A lower bound worked in full for CN₂O₂ (SMILES O=C=NN=O), (4e, 4o)

The model geometry is planar Cs, with these bond lengths in Å: C–O1 1.15; C–N1 1.20; N1–N2 1.34; N2–O2 1.19. Angles: N2–N1–C 141°, O1–C–N1 170°, O2–N2–N1 117°. Dihedrals: N2–N1–C–O1 180°, O2–N2–N1–C 180°. H is the Coulomb Hamiltonian of 4 electrons in the 4 natural orbitals of a ¹A′ CASSCF/cc-pVDZ solution, with 16 inner orbitals (14 a′, 2 a″) kept full.

Orbitals (Cs labels; main atomic weights):
1 (a′): σ(N1–N2); N2 2p 43%, N1 2p 38%
2 (a″): π(N2–O2); O2 2p 58%, N2 2p 39%
3 (a″): π*(N2–O2); N2 2p 53%, O2 2p 41%
4 (a′): σ*(N1–N2); N2 2p 37%, N1 2p 24%, N1 2s 18%

With E_pq = Σ_σ a†_pσ a_qσ, and leaving out the constant energy of the nuclei and inner orbitals, H = Σ h_pq E_pq + ½ Σ (pq|rs)(E_pq E_rs − δ_qr E_ps). The integrals below, rounded to whole millihartrees (mEh), define this finite model, whose lower bounds say nothing about the continuum. Those not related to them by permutation symmetry are zero.
h₁₁ = −2499, h₂₂ = −1993, h₃₃ = −1700, h₄₄ = −1529, h₁₄ = −175, h₂₃ = 128
(11|11) = 754, (22|22) = 585, (33|33) = 613, (44|44) = 817, (11|22) = 403, (11|33) = 448, (11|44) = 755, (22|33) = 582, (22|44) = 446, (33|44) = 502
(12|12) = 8, (13|13) = 12, (14|14) = 202, (23|23) = 196, (24|24) = 12, (34|34) = 22
(11|14) = −4, (11|23) = −108, (12|13) = −10, (12|24) = 9, (12|34) = −12, (13|24) = −11, (13|34) = 15, (14|22) = 96, (14|23) = −40, (14|33) = 112, (14|44) = 44, (22|23) = 67, (23|33) = 32, (23|44) = −124, (24|34) = −15

Enclose its lowest singlet energy E by a trial state and a certificate short enough to check.

Energy bounds are rounded outwards (lower ones down, upper ones up), and floors on eigenvalues and the certificate's constant are rounded down. Gaps come from the printed energies.

The determinant Φ with occupations |2200⟩ has E₀ = 2h₁₁ + 2h₂₂ + (11|11) + (22|22) + 4(11|22) − 2(12|12) = −6049. These orthogonal functions have its spin:
E₃₂²Φ/2, with coupling to Φ (23|23) = 196, lies −2h₂₂ + 2h₃₃ − (22|22) + (33|33) − 4(11|22) + 4(11|33) + 2(12|12) − 2(13|13) = 786 above it
E₄₁²Φ/2, with coupling to Φ (14|14) = 202, lies −2h₁₁ + 2h₄₄ − (11|11) + (44|44) − 4(11|22) + 4(22|44) + 2(12|12) − 2(24|24) = 2167 above it
E₃₁²E₄₂²Φ/4, with coupling to Φ 0
E₃₂E₄₁Φ, with squared norm 4 and coupling to Φ −2(13|24) + 4(14|23) = −138
On Φ and these, H − E₀ has the lower triangle [0; 196, 786; 202, 0, 2167; 0, 202, 196, 2985; −138, −136, −136, −138, 7340]. The coefficients 1, −0.23, −0.09, 0.02, 0.01 give E ≤ −6049 − 69.9687/1.0618 ≤ −6114.89. Full CI, which is numerically exact, gives E ≤ −6115.633, so the correlation energy E₀ − E is 66.633 mEh.

On 4 electrons, H is a sum over pairs of K = (h + h′)/3 + v, where h and h′ act on the pair's two electrons and v is their repulsion. A singlet has on average 3 singlet and 3 triplet pairs. Each costs at least K's lowest eigenvalue for its spin (the D condition). The normalized pair 11 has 2×(−2499)/3 + 754 = −912.0, and 12 has (−2499 − 1993)/3 + 403 ± 8. Here are K's blocks, as rounded lower triangles, each with a floor on its eigenvalues that was proved by exact elimination.
Singlet 11, 14, 22, 23, 33, 44: [−912.0; −88.2, −385.7; 8.0, 12.7, −743.7; −14.1, −23.0, 155.1, −453.0; 12.0, 21.2, 196.0, 105.6, −520.3; 202.0, −20.3, 12.0, −21.2, 22.0, −202.3] ≥ −977.2
Singlet 12, 13, 24, 34: [−1086.3; −75.3, −939.7; 46.7, −52.0, −716.0; −51.0, 68.7, −96.3, −552.3] ≥ −1120.0
Triplet 12, 13, 24, 34: [−1102.3; −55.3, −963.7; −28.7, 28.0, −740.0; 29.0, −38.7, −66.3, −596.3] ≥ −1122.9
Triplet 14, 23: [−789.7; −1.0, −845.0] ≥ −845.1
So E ≥ −3×1120.0 − 3×1122.9 = −6728.7, a gap of 920% of the correlation energy.

Holes give the Q condition. The full shell has the Fock elements F₁₁ = −2499 + 754 + 2×403 − 8 + 2×448 − 12 + 2×755 − 202 = 1245, F₂₂ = −1993 + 585 + 2×403 − 8 + 2×582 − 196 + 2×446 − 12 = 1238, F₃₃ = −1700 + 613 + 2×448 − 12 + 2×582 − 196 + 2×502 − 22 = 1747, F₄₄ = −1529 + 817 + 2×755 − 202 + 2×446 − 12 + 2×502 − 22 = 2458, F₁₄ = 257 and F₂₃ = −212, and the energy tr(h + F) = −1033. Its 4 holes have −F for h and the same repulsion, and form 3 singlet and 3 triplet pairs.
Singlet 11, 14, 22, 23, 33, 44: [−76.0; −126.8, −277.3; 8.0, 12.7, −240.3; −14.1, −23.0, 194.7, −217.0; 12.0, 21.2, 196.0, 145.2, −551.7; 202.0, −58.9, 12.0, −21.2, 22.0, −821.7] ≥ −876.6
Singlet 12, 13, 24, 34: [−416.7; −47.3, −537.3; 19.3, −52.0, −774.0; −51.0, 41.3, −68.3, −877.7] ≥ −914.8
Triplet 12, 13, 24, 34: [−432.7; −27.3, −561.3; −1.3, 28.0, −798.0; 29.0, −11.3, −38.3, −921.7] ≥ −934.2
Triplet 14, 23: [−681.3; −1.0, −609.0] ≥ −681.4
So E ≥ −1033 − 3×914.8 − 3×934.2 = −6580.0, a gap of 697%.

Subtracting squares first does better. Let γ_pq = ⟨E_pq⟩ and Γ_pq,rs = Σ_στ ⟨a†_pσ a†_qτ a_sτ a_rσ⟩ = Γ_qp,sr = Γ_rs,pq in a real state, so that ⟨H⟩ = Σ h_pq γ_pq + ½ Σ (pr|qs) Γ_pq,rs. ‖B‖² is ⟨B†B⟩ summed over any spin components, P†_pq = a†_p↑a†_q↓ + a†_q↑a†_p↓ (one term if p = q), and σ_pq = a†_p σ a_q with Pauli's matrices.
s₁ = ‖P†₂₂ + 0.34P†₂₃ + 0.23P†₃₃‖² = 1.2841 − 1.1156γ₂₂ − 0.1685γ₃₃ − 0.8364γ₂₃ + 0.5Γ₂₂,₂₂ + 0.1156Γ₂₃,₂₃ + 0.1156Γ₂₃,₃₂ + 0.02645Γ₃₃,₃₃ + 0.68Γ₂₂,₂₃ + 0.23Γ₂₂,₃₃ + 0.1564Γ₂₃,₃₃
s₂ = ‖P†₁₄ − 0.82P†₁₁ − 0.07P†₄₄‖² = 2.6773 − 1.6724γ₁₁ − 1.0049γ₄₄ + 1.78γ₁₄ + 0.3362Γ₁₁,₁₁ + Γ₁₄,₁₄ + Γ₁₄,₄₁ + 0.00245Γ₄₄,₄₄ − 1.64Γ₁₁,₁₄ + 0.0574Γ₁₁,₄₄ − 0.14Γ₁₄,₄₄
s₃ = ‖σ₁₄ − 0.1σ₄₁ + 0.02σ₃₂‖² = 0.03γ₁₁ + 0.0012γ₂₂ + 3γ₄₄ − 2.02Γ₁₄,₁₄ − 1.01Γ₁₄,₄₁ − 0.0008Γ₂₃,₂₃ − 0.0004Γ₂₃,₃₂ + 0.6Γ₁₁,₄₄ − 0.08Γ₁₂,₃₄ − 0.04Γ₁₂,₄₃ + 0.008Γ₁₃,₂₄ + 0.004Γ₁₃,₄₂
s₄ = ‖E₁₄ + 0.1E₄₁ − 0.08E₂₃ − 0.08E₃₂‖² = 0.01γ₁₁ + 0.0064γ₂₂ + 0.0064γ₃₃ + γ₄₄ + 1.01Γ₁₄,₄₁ + 0.0128Γ₂₃,₃₂ + 0.2Γ₁₁,₄₄ − 0.176Γ₁₂,₄₃ − 0.176Γ₁₃,₄₂ + 0.0128Γ₂₂,₃₃
s₅ = ‖E₁₂ − 0.84E₁₃‖² = γ₂₂ + 0.7056γ₃₃ − 1.68γ₂₃ + Γ₁₂,₂₁ + 0.7056Γ₁₃,₃₁ − 1.68Γ₁₂,₃₁
s₆ = ‖P†₁₁ + 0.42P†₂₂‖² = 1.1764 − γ₁₁ − 0.1764γ₂₂ + 0.5Γ₁₁,₁₁ + 0.0882Γ₂₂,₂₂ + 0.42Γ₁₁,₂₂
s₇ = ‖σ₂₂ − 0.76σ₁₄‖² = 3γ₂₂ + 1.7328γ₄₄ − 1.1552Γ₁₄,₁₄ − 0.5776Γ₁₄,₄₁ − 3Γ₂₂,₂₂ + 3.04Γ₁₂,₂₄ + 1.52Γ₁₂,₄₂
s₈ = ‖P†₁₁ + 0.82P†₁₄ + 0.11P†₄₄‖² = 2.3569 − 1.6724γ₁₁ − 0.6845γ₄₄ − 1.8204γ₁₄ + 0.5Γ₁₁,₁₁ + 0.6724Γ₁₄,₁₄ + 0.6724Γ₁₄,₄₁ + 0.00605Γ₄₄,₄₄ + 1.64Γ₁₁,₁₄ + 0.11Γ₁₁,₄₄ + 0.1804Γ₁₄,₄₄

In ⟨H⟩ − 435s₁ − 120s₂ − 174.6s₃ − 373s₄ − 9.7s₅ − 11s₆ − 4.4s₇ − 10s₈, these coefficients change:
constant: −1.2841×435 − 2.6773×120 − 1.1764×11 − 2.3569×10 ≥ −916.37
γ₁₁: −2499 + 1.6724×120 − 0.03×174.6 − 0.01×373 + 11 + 1.6724×10 ≈ −2279.56
γ₂₂: −1993 + 1.1156×435 − 0.0012×174.6 − 0.0064×373 − 9.7 + 0.1764×11 − 3×4.4 ≈ −1531.27
γ₃₃: −1700 + 0.1685×435 − 0.0064×373 − 0.7056×9.7 ≈ −1635.93
γ₄₄: −1529 + 1.0049×120 − 3×174.6 − 373 − 1.7328×4.4 + 0.6845×10 ≈ −2305.99
γ₁₄: −350 − 1.78×120 + 1.8204×10 ≈ −545.4
γ₂₃: 256 + 0.8364×435 + 1.68×9.7 = 636.13
Γ₁₁,₁₁: 377 − 0.3362×120 − 0.5×11 − 0.5×10 ≈ 326.16
Γ₁₂,₂₁: 8 − 9.7 = −1.7
Γ₁₃,₃₁: 12 − 0.7056×9.7 ≈ 5.16
Γ₁₄,₁₄: 755 − 120 + 2.02×174.6 + 1.1552×4.4 − 0.6724×10 ≈ 986.05
Γ₁₄,₄₁: 202 − 120 + 1.01×174.6 − 1.01×373 + 0.5776×4.4 − 0.6724×10 ≈ −122.57
Γ₂₂,₂₂: 292.5 − 0.5×435 − 0.0882×11 + 3×4.4 ≈ 87.23
Γ₂₃,₂₃: 582 − 0.1156×435 + 0.0008×174.6 ≈ 531.85
Γ₂₃,₃₂: 196 − 0.1156×435 + 0.0004×174.6 − 0.0128×373 ≈ 141.01
Γ₃₃,₃₃: 306.5 − 0.02645×435 ≈ 294.99
Γ₄₄,₄₄: 408.5 − 0.00245×120 − 0.00605×10 ≈ 408.15
Γ₁₁,₁₄: −8 + 1.64×120 − 1.64×10 = 172.4
Γ₁₁,₂₂: 8 − 0.42×11 = 3.38
Γ₁₁,₄₄: 202 − 0.0574×120 − 0.6×174.6 − 0.2×373 − 0.11×10 ≈ 14.65
Γ₁₂,₂₄: 18 − 3.04×4.4 ≈ 4.62
Γ₁₂,₃₁: −20 + 1.68×9.7 ≈ −3.7
Γ₁₂,₃₄: −22 + 0.08×174.6 ≈ −8.03
Γ₁₂,₄₂: 192 − 1.52×4.4 ≈ 185.31
Γ₁₂,₄₃: −80 + 0.04×174.6 + 0.176×373 ≈ −7.37
Γ₁₃,₂₄: −24 − 0.008×174.6 ≈ −25.4
Γ₁₃,₄₂: −80 − 0.004×174.6 + 0.176×373 ≈ −15.05
Γ₁₄,₄₄: 88 + 0.14×120 − 0.1804×10 ≈ 103
Γ₂₂,₂₃: 134 − 0.68×435 = −161.8
Γ₂₂,₃₃: 196 − 0.23×435 − 0.0128×373 ≈ 91.18
Γ₂₃,₃₃: 64 − 0.1564×435 ≈ −4.03
Sharing each, unrounded, among its equal moments gives new integrals, and a new K.
Singlet 11, 14, 22, 23, 33, 44: [−867.39; −6.65, −665.03; 3.38, 12.73, −846.39; −14.14, −23.00, 35.53, −382.87; 12.00, 21.21, 91.18, 147.08, −500.63; 14.65, −55.72, 12.00, −21.21, 22.00, −721.04] ≥ −869.81
Singlet 12, 13, 24, 34: [−868.98; −3.83, −852.01; 4.07, −20.22, −821.09; −7.70, 36.10, −32.98, −789.98] ≥ −869.82
Triplet 12, 13, 24, 34: [−865.58; −0.13, −862.32; 0.56, −5.17, −845.09; −0.33, −6.10, −2.98, −833.98] ≥ −865.61
Triplet 14, 23: [−419.90; −1.00, −664.89] ≥ −664.90
So E ≥ −916.37 − 3×869.82 − 3×865.61 = −6122.66, a gap of 11%, and with the short trial state −6122.66 ≤ E ≤ −6114.89.

What each square buys, with the weights optimized afresh each time:
square | E ≥ with those up to it | E ≥ with all but it
s₁ | −6308.7 | −6356
s₂ | −6223.1 | −6248.5
s₃ | −6172.7 | −6173.1
s₄ | −6149.3 | −6159.5
s₅ | −6136.0 | −6136.9
s₆ | −6127.3 | −6131.4
s₇ | −6125.4 | −6127.3
s₈ | −6122.4 | −6125.4

A semidefinite program over all squares of aa, a†a† and a†a (DQG) certifies −6116.999 (a gap of 2.1%, in 0.02 s). Adding T1 and T2′, the sums of two squares of cubic operators whose three-electron terms cancel, gives −6115.642 (a gap of 0.014%, in 0.04 s).